Hydrogen in a hard sphere with an electric field

In atomic units and without spin, H = ½p² − 1/r + 0.1z in the continuum ball r < 6, with ψ = 0 at its wall. Enclose E, the lowest level with L_z = 0. Levels are counted within that sector.

Bounds are rounded outwards (lower ones and floors down, upper ones up). Gaps come from the printed numbers.

Split off U = 0.1z, which is at least −0.6 in the ball. The rest separates, and local energies bound its first levels:
level | orbital | at least | with U = −0.6
1 | 1s | −0.4993 | −1.0993
2 | 2p | −0.0556 | −0.6556
3 | 2s | 0.0127 | −0.5873
4 | 3d | 0.1803 | −0.4197
5 | 4f | 0.4215 | −0.1785

Try f = (6 − r)Y(0, 0), where Y(ℓ, m) are normalized spherical harmonics with Condon–Shortley signs.
  zY(0, 0) = r[(√3/3)Y(1, 0)], and ⟨r⟩ = 3.
With ⟨½p²⟩ = 5/36 and ⟨1/r⟩ = 5/12, E ≤ 5/36 − 5/12 ≤ −0.2777, and the variance is 0.1192. Temple's bound E ≥ ⟨H⟩ − variance/(ρ − ⟨H⟩) needs a floor ρ under level 2 but above ⟨H⟩, and −0.6556 is too low.

To raise it, replace U by sU − 0.6(1 − s), so that every level rises with s. A floor ρ for one level then stays valid at larger s. There, each negative root of (H − ρ)v = μ(H − ρ)²v in a basis gives a floor ρ + 1/μ for one of the levels below (Lehmann). With 105 polynomials, and each s chosen beforehand from their Ritz values:
s | floor used | new floors, from level 1 | seconds, given the matrices
0.4 | −0.1785 for level 5 | −0.8626, −0.4667, −0.3194, −0.1906 | 0.004
0.55 | −0.1906 for level 4 | −0.7757, −0.4077, −0.2205 | 0.004
1 | −0.2205 for level 3 | −0.5224, −0.2425 | 0.004
With ρ = −0.2425 as the floor for level 2, the single function f gives E ≥ −0.27778 − 0.1192/0.03528 ≥ −3.7. Four orthogonal functions, each normalized, do better:
function | row of H | row of H² | coefficient
(6 − r)Y(0, 0) | −0.2778, 0.2205, 0.1852, 0 | 0.1963, −0.0998, −0.0270, 0.0568 | 10
(6 − r)(r − 3)Y(0, 0) | 0.2205, 0, 0.1225, 0.1581 | −0.0998, 0.3317, 0.0782, 0.1607 | −1
r(6 − r)Y(1, 0) | 0.1852, 0.1225, 0, 0.1721 | −0.0270, 0.0782, 0.1332, 0.2092 | −6
r(6 − r)(r − 15/4)Y(1, 0) | 0, 0.1581, 0.1721, 0.5333 | 0.0568, 0.1607, 0.2092, 0.8669 | 1
That mixture has ⟨H⟩ ≈ −54.7921/138 ≈ −0.3970, ⟨H²⟩ ≈ 30.1024/138 ≈ 0.2181 and variance 0.0605, so −0.79 ≤ E ≤ −0.39.

Lehmann's lower bound is Temple's for the best mixture. Here it and Ritz's upper bound use polynomials in r, x, y and z that vanish at the wall, and Δ ≈ 0.280 is the distance to level 2.
degree | functions | Lehmann from −0.2425 | Ritz | gap/Δ | seconds, given the matrices
1 | 1 | −3.7 | −0.2 | 13 | 0.003
2 | 3 | −0.89 | −0.42 | 1.7 | 0.003
3 | 6 | −0.70 | −0.49 | 0.75 | 0.003
4 | 10 | −0.572 | −0.518 | 0.19 | 0.003
5 | 15 | −0.5300 | −0.5219 | 0.029 | 0.003
7 | 28 | −0.522366 | −0.522305 | 2.2e-4 | 0.003
9 | 45 | −0.52230715 | −0.52230697 | 6.4e-7 | 0.004
The first floor, −0.6556, is below E itself.

The best function has ⟨z⟩ ≈ −0.526 (f has 0), and its largest weights are 0.94090 on Y(0, 0), 0.05566 on Y(1, 0), 0.00328 on Y(2, 0), 1.5e-4 on Y(3, 0) and 4.5e-6 on Y(4, 0) (uncertified).

Scaling the applied field:
factor | steps in s | level 2's floor before | after | lower | upper
0.1 | 1 | −0.1156 | −0.0602 | −0.499481 | −0.499480
0.3 | 2 | −0.2356 | −0.0881 | −0.501123 | −0.501122
0.7 | 3 | −0.4756 | −0.1711 | −0.509816 | −0.509815
1 | 3 | −0.6556 | −0.2425 | −0.522308 | −0.522306
1.3 | 4 | −0.8356 | −0.3162 | −0.542555 | −0.542554